Closed-form bounds for a C₂₁H₁₅ radical with four hexagons in the Hubbard model

The molecule is C₂₁H₁₅, with the SMILES [CH2]c1c(C=C)ccc2cc3ccc4ccccc4c3cc12. Its 21 carbons, numbered in that order, have one π orbital each, and the 24 bonds are 1–2–3–4–5, 6–7–…–21, 2–21, 3–6, 8–21, 10–19 and 13–18. The Hamiltonian is H = −t Σ hᵢⱼ + U Σ nᵢ↑nᵢ↓, where hᵢⱼ = Σσ (c†ᵢσ cⱼσ + h.c.) hops along a bond. Here t = 1 and U = 2.4, so energies are in units of t.

We bracket E₀, the lowest energy of this finite lattice model with 21 π electrons, from the bond graph and its spectrum. Working figures are rounded, while bounds come from interval arithmetic.

Bounds are rounded outwards (lower ones down, upper ones up), and working figures to the nearest. Gaps and percentages come from the printed bounds, and a percentage after “at least” is rounded down.

The graph is bipartite, with the 11 atoms 1, 3, 5, 7, 9, 11, 13, 15, 17, 19 and 21 on one sublattice and 10 on the other, so by Lieb's theorem the ground state has spin 1/2. Its adjacency matrix A has one zero eigenvalue, and the others are ±x, where y = x² solves y¹⁰ − 24y⁹ + 241y⁸ − … + 145 = 0. So x = 2.5096, 2.2643, 1.8753, 1.5399, 1.4755, 1.2981, 1.1082, 0.8896, 0.7132 and 0.5449. Dropping the repulsion gives E₀ ≥ −2Σx ≥ −28.438.

At half filling the repulsion equals 1.2Σ(nᵢ − 1)². Give each atom all of its repulsion and half of each hop. Its d neighbours act as one orbital with hopping √d/2, so that star's lowest energy is 0.6 − √(0.36 + d). With two of degree 1, 11 of degree 2 and eight of degree 3, E₀ ≥ −2×0.5662 − 11×0.9363 − 8×1.2331 = −21.2965.

Langer and Mattis's bound splits H − 12.6 by spin, into two copies of Tσ + 0.6Σsᵢ(nᵢσ − ½), where Tσ is one spin's hopping and sᵢ = 2nᵢ,−σ − 1 = ±1 is conserved. With s the diagonal matrix of those signs, each is at least −½tr√(A² + 0.36 − 0.6(As + sA)). Changing sign on one sublattice reverses only the last term, so by concavity it can be dropped:
E₀ ≥ 12.6 − tr√(A² + 0.36) ≈ 12.6 − 2(2.5803 + 2.3424 + 1.9689 + 1.6527 + 1.5928 + 1.4301 + 1.2602 + 1.0730 + 0.9320 + 0.8105) − 0.6 = −19.2858, and the certified bound is E₀ ≥ −19.286.

Counting closed walks avoids the eigenvalues. From tr A² = 48, Jensen's inequality gives E₀ ≥ 12.6 − 21√(16/7 + 0.36) ≥ −21.558. The graph has 24 bonds, 35 two-bond paths, 51 three-bond paths, eight three-armed stars and four 6-cycles, so tr A⁴ = 2×24 + 4×35 = 188 and tr A⁶ = 2×24 + 12×35 + 6×51 + 12×8 + 12×4 = 918. The Gauss rule with these moments of y = x² has nodes at the roots of 822y² − 5127y + 4360, 1.016 and 5.221, with weights 14.659 and 6.341. It can only overestimate √(y + 0.36), whose fourth derivative is negative, so E₀ ≥ −19.576, which recovers 87% of the 2.272 that Jensen lost.

For upper bounds, let the two spins fill the negative levels of −A with opposite staggered potentials ±Δ. At Δ = 0.5, with ω = √(x² + Δ²), each eigenvalue ±x contributes −x²/ω to the hopping energy and Δ/ω to the total staggered moment.

x | eigenvalues | ω | x²/ω | Δ/ω
2.5096 | 2 | 2.5589 | 2.4612 | 0.1954
2.2643 | 2 | 2.3188 | 2.2111 | 0.2156
1.8753 | 2 | 1.9408 | 1.8120 | 0.2576
1.5399 | 2 | 1.6190 | 1.4647 | 0.3088
1.4755 | 2 | 1.5579 | 1.3975 | 0.3209
1.2981 | 2 | 1.3911 | 1.2113 | 0.3594
1.1082 | 2 | 1.2158 | 1.0101 | 0.4113
0.8896 | 2 | 1.0205 | 0.7755 | 0.4900
0.7132 | 2 | 0.8710 | 0.5840 | 0.5741
0.5449 | 2 | 0.7395 | 0.4015 | 0.6761
0.0000 | 1 | 0.5000 | 0.0000 | 1.0000

The hopping energy is −26.6578, and the moment per atom is m = 0.41040. Each atom's double occupancy is (1 − mᵢ²)/4, and uneven moments only lower the total, so this spin-density wave's repulsion is at most 12.6(1 − m²) ≈ 10.4778, and E₀ ≤ −16.179. A self-consistent unrestricted determinant reaches −16.284, with |n↑ − n↓| = 0.72 (1), 0.63 (5), 0.46 (4), 0.45 (7), 0.44 (9), 0.41 (6, 20), 0.38 (3, 11, 12), 0.36 (2), 0.33 (14), 0.32 (17), 0.30 (15, 16, 21), 0.28 (8, 19), 0.26 (10), 0.25 (18) and 0.23 (13) on the atoms in brackets.

A product of singlets puts the six-electron ground state on the hexagons {2, 3, 6, 7, 8, 21} and {13, 14, 15, 16, 17, 18} (at most −4.9928 each) and the two-electron one on 4–5, 9–10, 11–12 and 19–20 (1.2 − √5.44 = −1.1324 each), and leaves one electron on atom 1. The other eight bonds average to zero, so E₀ ≤ −14.515.

With the unrestricted determinant, −19.286 ≤ E₀ ≤ −16.284, a gap of 18% of that state's binding energy from separate atoms. A matrix-product state of bond dimension 200 reaches −18.026, so at least 58% of that gap is on the upper side. Redoing the closed-form constructions at other U gives:

U | E₀ ≥ | ≤ spin-density wave | ≤ product of singlets | gap to the best of these
0.5 | −26.073 | −25.817 | −21.612 | 0.99%
1 | −23.972 | −23.206 | −19.448 | 3.3%
2 | −20.467 | −18.062 | −15.763 | 13%
4 | −15.515 | −10.976 | −10.651 | 41%
8 | −10.075 | −5.854 | −5.984 | 68%
16 | −5.680 | −2.981 | −3.105 | 83%